A two-dimensional donor with Rashba coupling, in a Zeeman field

In effective atomic units, H = ½p² + ½(σ_xp_y − σ_yp_x) − 0.25σ_z − 1/r, with Pauli matrices σ. Enclose E, the second level with J_z = L_z + σ_z/2 = 1/2, in the 2D continuum.

Bounds, including intermediate ones, are rounded outwards (lower ones down, upper ones up), and each ε up to which W ≥ 0 is proved is rounded down. Gaps and percentages come from the printed numbers.

Without the attraction, H₀ has the lowest band ½p² − √((½p_y)² + (½p_x)² + 0.25²). At its minimum the spin lies along the field, and the energy is E₀ = −0.25.

Giving 0.295p² to the attraction puts its second level in this sector, n = 3/2, at −(2/9)/0.59. Then the band of H₀ − 0.295p² starts at −0.5²/0.82 − 0.41·0.25²/0.5 ≥ −0.3562. Together, E ≥ −0.7329.

To prove E ≥ ε, show that H − ε has at most one negative eigenvalue. For a share t of the kinetic energy, write H − ε = [t(p² + λ²)/2 − 1/r] + W. The bracket is diagonal in the Sturmians, which are Coulomb functions with the common exponent λ and ⟨1/r⟩ = 1. Its entries are tλn − 1, with n = radial nodes + |m| + ½, so only the first few are negative. If W ≥ 0, then W ≥ WP(PWP)⁻¹PW for any projector P (Aronszajn), and with P on a few Sturmians that leaves a finite matrix.

Now P takes all Sturmians with n ≤ N. The upper bound is Rayleigh–Ritz's in the same shells, with its own λ, and both are checked in interval arithmetic.
N | functions | λ | t | lower | upper | gap/binding | seconds, given λ
3/2 | 3 | 1.3 | 0.381 | −0.602 | −0.472 | 0.41 | 0.01
5/2 | 5 | 0.95 | 0.537 | −0.5712 | −0.5630 | 0.026 | 0.01
9/2 | 9 | 0.95 | 0.53 | −0.568136 | −0.568036 | 3.1e-4 | 0.009
13/2 | 13 | 0.95 | 0.534 | −0.56811363 | −0.56811289 | 2.3e-6 | 0.01
19/2 | 19 | 0.95 | 0.53 | −0.56811350701 | −0.56811350681 | 6.3e-10 | 0.009
The binding energy obeys 0.31811350681 ≤ E₀ − E ≤ 0.31811350701, and relative gaps use its lower end. The earlier lower bound falls short of the best upper one by 52% (shared kinetic energy).

At N = 9/2 and λ = 0.95, a small t leaves more Sturmians with tλn < 1, and a large t makes W ≥ 0 fail sooner:
t | 1/(tλ) | W ≥ 0 is proved up to ε = | lower
0.05 | 21.1 | −0.2729 | none found
0.1 | 10.5 | −0.2966 | none found
0.3 | 3.51 | −0.4015 | −0.56840
0.53 | 1.99 | −0.5639 | −0.568136
0.76 | 1.39 | −0.8938 | −0.894

The best Ritz function's moments (uncertified) are ⟨1/r⟩ ≈ 0.528, ⟨r⟩ ≈ 2.67, ⟨σ_xp_y − σ_yp_x⟩ ≈ −0.407 and ⟨σ_z⟩ ≈ 0.810. The weights of abs(m) = 0 and 1 are 0.9052 and 0.0948.

Other levels, bounded the same way:
sector | level | lower | upper | level − E ≥ | ≤
J_z = −1/2 | 1 | −2.03499 | −2.03498 | −1.46688 | −1.46686
J_z = 3/2 | 1 | −0.63198 | −0.63196 | −0.06387 | −0.06384
J_z = −3/2 | 1 | −0.51622 | −0.51619 | 0.05189 | 0.05193
J_z = 1/2 | 1 | −2.45758 | −2.45757 | −1.88947 | −1.88945

Varying a factor on the coupling:
factor | E₀ | binding at least | at most
0.3 | −0.25 | 0.23038 | 0.23039
0.7 | −0.25 | 0.26776 | 0.26778
1 | −0.25 | 0.31811 | 0.31812
1.4 | −0.3088 | 0.36183 | 0.36184